Effective mass along ∇x from the ground state's density, in a square lattice with plane group p4gm

In the infinite continuum, H = −∇² + (∇²√ρ)/√ρ has ground state √ρ, where

ρ = 1 + 0.6 C₁ + 0.2 C₂ + 0.25 C₃
C₁ = cos x cos y
C₂ = cos 2x + cos 2y
C₃ = sin 2x sin y − sin x sin 2y

For small k along ∇x the lowest band is φ|k|². Bound φ = m/m*, which is also a mean-field condensate's superfluid fraction at this density.

Bounds are rounded outwards (lower ones down, upper ones up). Percentages come from the printed numbers.

For periodic u, the state √ρ exp(iκ(x + u)) has energy κ²J, where J = ⟨ρ|∇(x + u)|²⟩ is a mean over the cell. The best u is exact to order κ², so φ = min J. Subdividing the cell proves 0.27 ≤ ρ ≤ 2.01, so φ ≥ 0.27. By Cauchy–Schwarz, any conserved current also gives a lower bound. A uniform one gives φ ≥ 1/⟨1/ρ⟩ ≥ 0.82, and straight streamlines (Leggett) the mean of each line's harmonic mean, φ ≥ 0.84. At fixed x, ρ averages to 1 + 0.2 cos 2x, so the best u(x) gives the harmonic mean of that, φ ≤ 0.980.

Any u has a residual r = ∇·ρ∇(x + u), and correcting it would lower J by exactly ⟨r (−∇·ρ∇)⁻¹ r⟩. Replacing ρ there by its extremes puts the minimum between J − R/0.27 and J − R/2.01, where R = ⟨r (−∇²)⁻¹ r⟩. These 17 waves are needed, with −∇²f = tf:

wave | t | mean square
f₁ = sin x cos y | 2 | 1/4
f₂ = sin 2x | 4 | 1/2
f₃ = cos 2x sin y | 5 | 1/4
f₄ = cos x sin 2y | 5 | 1/4
f₅ = sin y | 1 | 1/2
f₆ = sin 2x cos 2y | 8 | 1/4
f₇ = sin 3y | 9 | 1/2
f₈ = sin 3x cos y | 10 | 1/4
f₉ = sin x cos 3y | 10 | 1/4
f₁₀ = cos 3x sin 2y | 13 | 1/4
f₁₁ = cos 2x sin 3y | 13 | 1/4
f₁₂ = sin 4x | 16 | 1/2
f₁₃ = cos 4x sin y | 17 | 1/4
f₁₄ = cos x sin 4y | 17 | 1/4
f₁₅ = sin 3x cos 3y | 18 | 1/4
f₁₆ = sin 4x cos 2y | 20 | 1/4
f₁₇ = sin 2x cos 4y | 20 | 1/4

∇x·∇C₁ = −f₁, ∇x·∇C₂ = −2 f₂ and ∇x·∇C₃ = 2 f₃ − f₄. So u = 0 has r = −0.6 f₁ − 0.4 f₂ + 0.5 f₃ − 0.25 f₄ and R = 0.6²×(1/4)/2 + 0.4²×(1/2)/4 + 0.5²×(1/4)/5 + 0.25²×(1/4)/5 ≈ 0.08063, giving 0.701 ≤ φ ≤ 0.960, which gains nothing from below. Next vary u in f₁, f₂, f₃ and f₄.

−∇·(C₁∇f₁) = (1/2) f₂ + f₆
−∇·(C₂∇f₁) = 2 f₈ + 2 f₉
−∇·(C₃∇f₁) = (1/4) f₃ + (1/4) f₄ + (1/4) f₅ − (3/4) f₇ − (5/4) f₁₀ + (5/4) f₁₁
−∇·(C₁∇f₂) = f₁ + 3 f₈
−∇·(C₂∇f₂) = 4 f₆ + 4 f₁₂
−∇·(C₃∇f₂) = −f₄ + 3 f₁₀ − 4 f₁₃
−∇·(C₁∇f₃) = f₄ + 2 f₁₀
−∇·(C₂∇f₃) = −(3/2) f₃ + (1/2) f₅ + (7/2) f₁₁ + (9/2) f₁₃
−∇·(C₃∇f₃) = (1/4) f₁ − (5/4) f₈ − (5/4) f₉ + 2 f₁₂ + (9/4) f₁₅ − (5/2) f₁₆
−∇·(C₁∇f₄) = f₃ + (1/2) f₅ + (3/2) f₇ + 2 f₁₁
−∇·(C₂∇f₄) = (3/2) f₄ + (7/2) f₁₀ + (9/2) f₁₄
−∇·(C₃∇f₄) = (1/4) f₁ − (1/2) f₂ + (5/4) f₈ − (5/4) f₉ − (9/4) f₁₅ + (5/2) f₁₇

With coefficients c₁, c₂, c₃ and c₄, J = 1 + 0.3 c₁ + 0.4 c₂ − 0.25 c₃ + 0.125 c₄ + 0.5 c₁² + 0.3 c₁c₂ + 0.03125 c₁c₃ + 0.03125 c₁c₄ + 2 c₂² − 0.125 c₂c₄ + 1.175 c₃² + 0.3 c₃c₄ + 1.325 c₄². Near its minimum, u = −0.28 f₁ − 0.08 f₂ + 0.12 f₃ − 0.06 f₄ has J ≈ 0.9236 and
r = 0.00425 f₁ − 0.0035 f₂ − 0.0105 f₃ − 0.0065 f₄ + 0.0235 f₅ + 0.232 f₆ + 0.0015 f₇ + 0.31225 f₈ + 0.13075 f₉ − 0.1295 f₁₀ + 0.0755 f₁₁ + 0.004 f₁₂ − 0.188 f₁₃ + 0.054 f₁₄ − 0.10125 f₁₅ + 0.075 f₁₆ + 0.0375 f₁₇.
Then R ≈ 0.00606 (its largest parts being 40% from f₈, 28% from f₆ and 8.6% from f₁₃), so 0.901 ≤ φ ≤ 0.921. The best u has the symmetry of ∇x·∇ρ, and all such waves up to a cutoff give:

symmetrized waves in u | J ≤ | φ ≥ | φ ≤ | width/(1 − φ) | time
5 with t ≤ 5 | 0.924 | 0.901 | 0.921 | 24% | 1 ms
11 with t ≤ 13 | 0.9187 | 0.9134 | 0.9180 | 5.5% | 0.8 ms
25 with t ≤ 32 | 0.91678 | 0.91645 | 0.91673 | 0.34% | 0.8 ms
56 with t ≤ 72 | 0.9166405 | 0.9166316 | 0.9166393 | 0.0092% | 1 ms
124 with t ≤ 157 | 0.91663684 | 0.91663671 | 0.91663682 | 0.00013% | 2 ms

So 1.09094461 ≤ m*/m ≤ 1.09094475. Second order in ρ − 1 gives 1 − 0.08063, which is provably too high, by about 3.3% of 1 − φ.

Changing the modulation gives:

ρ | second order | certified φ
1 + 0.3 C₁ + 0.1 C₂ + 0.125 C₃ | 0.9798 | [0.9800, 0.9801]
1 − 0.3 C₁ − 0.1 C₂ − 0.125 C₃ | 0.9798 | [0.9784, 0.9785]
1 + 0.2 C₂ + 0.25 C₃ | 0.9644 | [0.9612, 0.9613]
1 + 0.6 C₁ + 0.25 C₃ | 0.9394 | [0.9311, 0.9312]
1 + 0.6 C₁ + 0.2 C₂ | 0.9350 | [0.9393, 0.9394]